Sum-rule bounds on the π polarizability of 2-cyanofuran

2-Cyanofuran, C₅H₃NO, is the planar ring O–C(CN)–CH–CH–CH, numbered 1 to 5 in that order, with C6–N7 on C2. The ring atoms lie on a circle in the yz plane, with z pointing from its centre to O1 and numbers increasing from +z towards +y, and outside bonds are radial. It has O1–C2 = 1.35, C2–C3 = 1.39, C3–C4 = 1.42, C4–C5 = 1.38, C5–O1 = 1.34, C2–C6 = 1.42, C6–N7 = 1.16 and C–H = 1.09 Å. Ĥ is the Coulomb Hamiltonian of 8 π electrons (40 more are frozen) in 7 orbitals: π₁² π₂² π₃² π₄² of Hartree–Fock (RHF) in cc-pVDZ, and the 3 virtual π combinations closest to the STO-3G space. Its rounded integrals define a finite-basis problem, not the continuum one. Energies are in Eh, with totals counted from E(RHF) = −320.372 Eh. The Fock levels are π₁ −0.678 (59% on O1), π₂ −0.506 (43% on C6), π₃ −0.421 (38% on C4), π₄ −0.340 (32% on C2), π₅ 0.165 (22% each on C3 and C5), π₆ 0.298 (41% on C4) and π₇ 0.405 (37% on C6). Percentages are uncertified weights of orbitals on atoms and, below, of vectors in excitations i → a of the RHF determinant (only the largest are listed).

ψ is the lowest of 490 ¹A′ states (in Cs). An excited state n, at ω above it, has strength s = |⟨n|Y|ψ⟩|², where Y sums the electrons' coordinates. Bound α_yy = 2Σs/ω, and likewise α_zz, in atomic units, from the sums m_k = Σsωᵏ, which are expectation values in ψ, and a sharp floor under ω. Bounds are rounded outwards. Widths are taken from the printed bounds; other table entries, intermediate steps and diagnostics use unrounded values.

Y takes ψ into 489 excited ¹A′ states, as 62% π₄ → π₅, 6.4% π₃ → π₇ and 5.4% π₃ → π₆. The lowest (36% π₃ → π₅) has ω ≥ Δ = 0.291. Both ψ and Δ come from an untimed diagonalization, and are then verified. The sums are m₀ = 5.29222, m₁ = 2.24400, m₂ = 1.01700 and m₃ = 0.499428. Putting every ω at Δ gives Unsöld's α_yy ≤ 2m₀/Δ = 10.584/0.291 ≈ 36.4. The mean is a₁ = m₁/m₀ = 0.42402, so by convexity α_yy ≥ 10.584/0.42402 ≈ 24.9. With the variance b₁² = m₂/m₀ − a₁² ≈ 0.01238, the worst case is a 2×2 matrix with elements a₁, b₁ and a* that has one level at Δ. That needs a* = 0.291 + 0.01238/(0.42402 − 0.291) ≈ 0.3841, so α_yy ≤ 10.584/(0.42402 − 0.01238/0.3841) ≈ 27.1. From m₃ the true element is a₂ ≈ 0.6171, and 10.584/(0.42402 − 0.01238/0.6171) ≈ 26.20 is a lower bound again. In general the sums through m_2k fix k Lanczos steps, and α_yy = 2m₀/(a₁ − b₁²/(a₂ − b₂²/…)). As the derivatives of 1/ω alternate in sign, this is too low when cut off after a_k (Gauss), and too high when closed by the a* that puts a pole at Δ (Radau):
k | a_k | b_k | a* | α_yy ≥ | ≤ | width/middle
1 | 0.4240 | 0.1113 | 0.3841 | 24.9 | 27.1 | 8.5%
2 | 0.6171 | 0.2936 | 0.6610 | 26.20 | 26.56 | 1.4%
3 | 1.196 | 0.4077 | 0.6015 | 26.375 | 26.437 | 0.23%
4 | 1.280 | 0.4889 | 0.6432 | 26.399 | 26.412 | 0.049%
5 | 1.435 | 0.7348 | 0.9733 | 26.4037 | 26.4073 | 0.014%

The 5 steps take 1 ms. At k = 2, Gauss puts the rounded strengths 4.380 at 0.373 and 0.912 at 0.668, and Radau 1.589 at 0.291, 3.589 at 0.466 and 0.114 at 0.945. The uncertified spectrum's main lines are 2.73 at 0.345 (76% π₄ → π₅), 0.473 at 0.485 (22% π₃ → π₆) and 0.608 at 0.549 (36% π₄ → π₇). Radau's pole at Δ gives 41% of its bound, but the real level only 6.5% of α_yy. The upper side has 42% of the unrounded slack. The oscillator strengths sum to 2m₁ = 4.49, against 8 active electrons.

Z takes ψ into 489 excited ¹A′ states, as 38% π₃ → π₅, 33% π₄ → π₆ and 7.0% π₄ → π₅. The lowest (36% π₃ → π₅) has ω ≥ Δ = 0.291. Here m₀ = 3.852, so α_zz ≤ 7.703/0.291 ≈ 26.5, and then:
k | a_k | b_k | a* | α_zz ≥ | ≤ | width/middle
1 | 0.4652 | 0.08873 | 0.3362 | 16.55 | 17.44 | 5.2%
2 | 0.7434 | 0.2552 | 0.4510 | 16.943 | 17.040 | 0.57%
3 | 0.9921 | 0.4322 | 0.6362 | 16.982 | 17.001 | 0.11%

By each table's last row, the difference α_yy − α_zz lies in [9.4027, 9.4253], and its sign is settled at k = 1. At a frequency ν < 0.291, 2/ω becomes 1/(ω − ν) + 1/(ω + ν). At k = 5, the ν² coefficient of α_yy lies in [186.84, 187.47], and α_yy(ν) in:
ν | k = 1 | k = 2 | k = 5
0.087 | [26.0, 28.9] | [27.59, 28.19] | [27.908, 27.919]
0.17 | [29.7, 36.3] | [32.5, 34.6] | [33.434, 33.519]
0.26 | [40.0, 90.4] | [48.8, 76.8] | [55.0, 59.1]